Low levels of a potential that changes its power, bounded by tangent power laws

In the continuum in three dimensions, H = −∇² + V(r) (ħ = 1, mass ½), with V(r) = 4r²/(1 + r). A level (n,ℓ) has n radial nodes and angular momentum ℓ. Bound (0,0), (0,1), (1,0), (0,2), (0,3), (2,0), (1,2), (0,4) and (1,3), with errors relative to each level's kinetic energy.

Bounds are rounded outwards (lower ones down, upper ones up). Errors and gaps come from the printed numbers.

Here V′ = 4r(2 + r)/(1 + r)² is positive, and V″ = 8/(1 + r)³. If V is a convex function of h(r), each tangent c + a h lies below V and bounds every level from below, by min–max. Concavity gives upper bounds. Any contact radius t is valid. The tables round the best t, and give the tangent's a and c, the level in the potential a h, and the bound that results. Errors are measured from the middle of the node count's intervals, in the last table.

For h = −1/r, rV″ + 2V′ = 8r(3 + 3r + r²)/(1 + r)³ is positive, so V is convex in h. Then a = 4t³(2 + t)/(1 + t)² and c = 4t²(3 + 2t)/(1 + t)². The Coulomb levels give E ≥ c − 0.25a²/N², with N = n + ℓ + 1. This is best where t³V′ = 4t⁴(2 + t)/(1 + t)² equals 2N².
level | N | t | a | c | level of a h | lower | error
(0,0) | 1 | 0.89 | 2.281 | 4.240 | −1.301 | 2.93 | 63%
(0,1) | 2 | 1.35 | 5.970 | 7.524 | −2.228 | 5.29 | 35%
(1,0) | 2 | 1.35 | 5.970 | 7.524 | −2.228 | 5.29 | 84%
(0,2) | 3 | 1.73 | 10.365 | 10.377 | −2.984 | 7.39 | 24%
(0,3) | 4 | 2.1 | 15.804 | 13.216 | −3.903 | 9.31 | 18%
(2,0) | 3 | 1.73 | 10.365 | 10.377 | −2.984 | 7.39 | 89%
(1,2) | 4 | 2.1 | 15.804 | 13.216 | −3.903 | 9.31 | 48%
(0,4) | 5 | 2.4 | 21.047 | 15.546 | −4.430 | 11.11 | 15%
(1,3) | 5 | 2.4 | 21.047 | 15.546 | −4.430 | 11.11 | 40%

For h = r², rV″ − V′ = −4r²(3 + r)/(1 + r)³ is negative, so V is concave in h. Then a = 2(2 + t)/(1 + t)² and c = 2t³/(1 + t)². The oscillator gives E ≤ c + M√a, with M = 4n + 2ℓ + 3. This is best where t³V′ = 4t⁴(2 + t)/(1 + t)² equals 0.5M².
level | M | t | a | c | level of a h | upper | error
(0,0) | 3 | 1.13 | 1.379797 | 0.63607 | 3.52394 | 4.17 | 12%
(0,1) | 5 | 1.55 | 1.0919 | 1.1454 | 5.2247 | 6.38 | 8.4%
(1,0) | 7 | 1.91 | 0.9235 | 1.646 | 6.727 | 8.38 | 15%
(0,2) | 7 | 1.91 | 0.9235 | 1.646 | 6.727 | 8.38 | 6.4%
(0,3) | 9 | 2.2 | 0.8203 | 2.080 | 8.151 | 10.24 | 5.2%
(2,0) | 11 | 2.5 | 0.7347 | 2.551 | 9.429 | 11.98 | 16%
(1,2) | 11 | 2.5 | 0.7347 | 2.551 | 9.429 | 11.98 | 11%
(0,4) | 11 | 2.5 | 0.7347 | 2.551 | 9.429 | 11.98 | 4.2%
(1,3) | 13 | 2.8 | 0.66482 | 3.0404 | 10.5997 | 13.65 | 10%

For h = r, V″ = 8/(1 + r)³ is positive, so V is convex in h. Then a = 4t(2 + t)/(1 + t)² and c = −4t²/(1 + t)². By scaling, E ≥ c + ε a^(2/3), where ε is a node-count bound for −∇² + r.
level | ε | t | a | c | level of a h | lower | error
(0,0) | 2.3381 | 1.07 | 3.066 | −1.069 | 4.935 | 3.86 | 6.5%
(0,1) | 3.3612 | 1.5 | 3.3600 | −1.4400 | 7.5403 | 6.100 | 2.7%
(1,0) | 4.0879 | 1.8 | 3.4898 | −1.653 | 9.405 | 7.75 | 5.4%
(0,2) | 4.2481 | 1.86 | 3.5110 | −1.6918 | 9.8133 | 8.121 | 1.6%
(0,3) | 5.0509 | 2.2 | 3.60938 | −1.8906 | 11.8848 | 9.994 | 0.99%
(2,0) | 5.5205 | 2.4 | 3.6540 | −1.993 | 13.097 | 11.10 | 4.5%
(1,2) | 5.6297 | 2.4 | 3.6540 | −1.993 | 13.356 | 11.36 | 2.5%
(0,4) | 5.7944 | 2.5 | 3.67347 | −2.0408 | 13.7951 | 11.754 | 0.69%
(1,3) | 6.3321 | 2.7 | 3.70782 | −2.1300 | 15.1691 | 13.039 | 1.8%

A validated node count gives the true levels. They are shown with the gap between the best bounds above, the uncertified kinetic energy and mean radius, and the local power 1 + rV″/V′ there:
level | E between | envelope gap | ⟨T⟩ | ⟨r⟩ | power
(0,0) | 3.968 and 3.969 | 19% | 1.66 | 1.07 | 1.31
(0,1) | 6.1691 and 6.1692 | 11% | 2.52 | 1.49 | 1.23
(1,0) | 7.920 and 7.921 | 20% | 3.15 | 1.79 | 1.19
(0,2) | 8.1721 and 8.1722 | 7.9% | 3.27 | 1.86 | 1.18
(0,3) | 10.0333 and 10.0334 | 6.2% | 3.96 | 2.20 | 1.15
(2,0) | 11.294 and 11.295 | 20% | 4.37 | 2.39 | 1.13
(1,2) | 11.470 and 11.471 | 14% | 4.46 | 2.44 | 1.13
(0,4) | 11.7859 and 11.7860 | 4.9% | 4.60 | 2.50 | 1.13
(1,3) | 13.1275 and 13.1276 | 12% | 5.06 | 2.73 | 1.11

Of the eight steps between these levels in order of energy, the envelopes prove (0,0) < (0,1), (0,1) < (1,0), (0,2) < (0,3), (0,3) < (2,0) and (0,4) < (1,3). Convexity in −1/r itself (Baumgartner–Grosse–Martin) puts (1,0) above (0,1), (1,2) above (0,3) and (1,3) above (0,4), in fact by 1.8, 1.4 and 1.3. Concavity in r² puts (1,0) below (0,2), (2,0) below (1,2) and (1,2) below (0,4), in fact by 0.25, 0.18 and 0.32.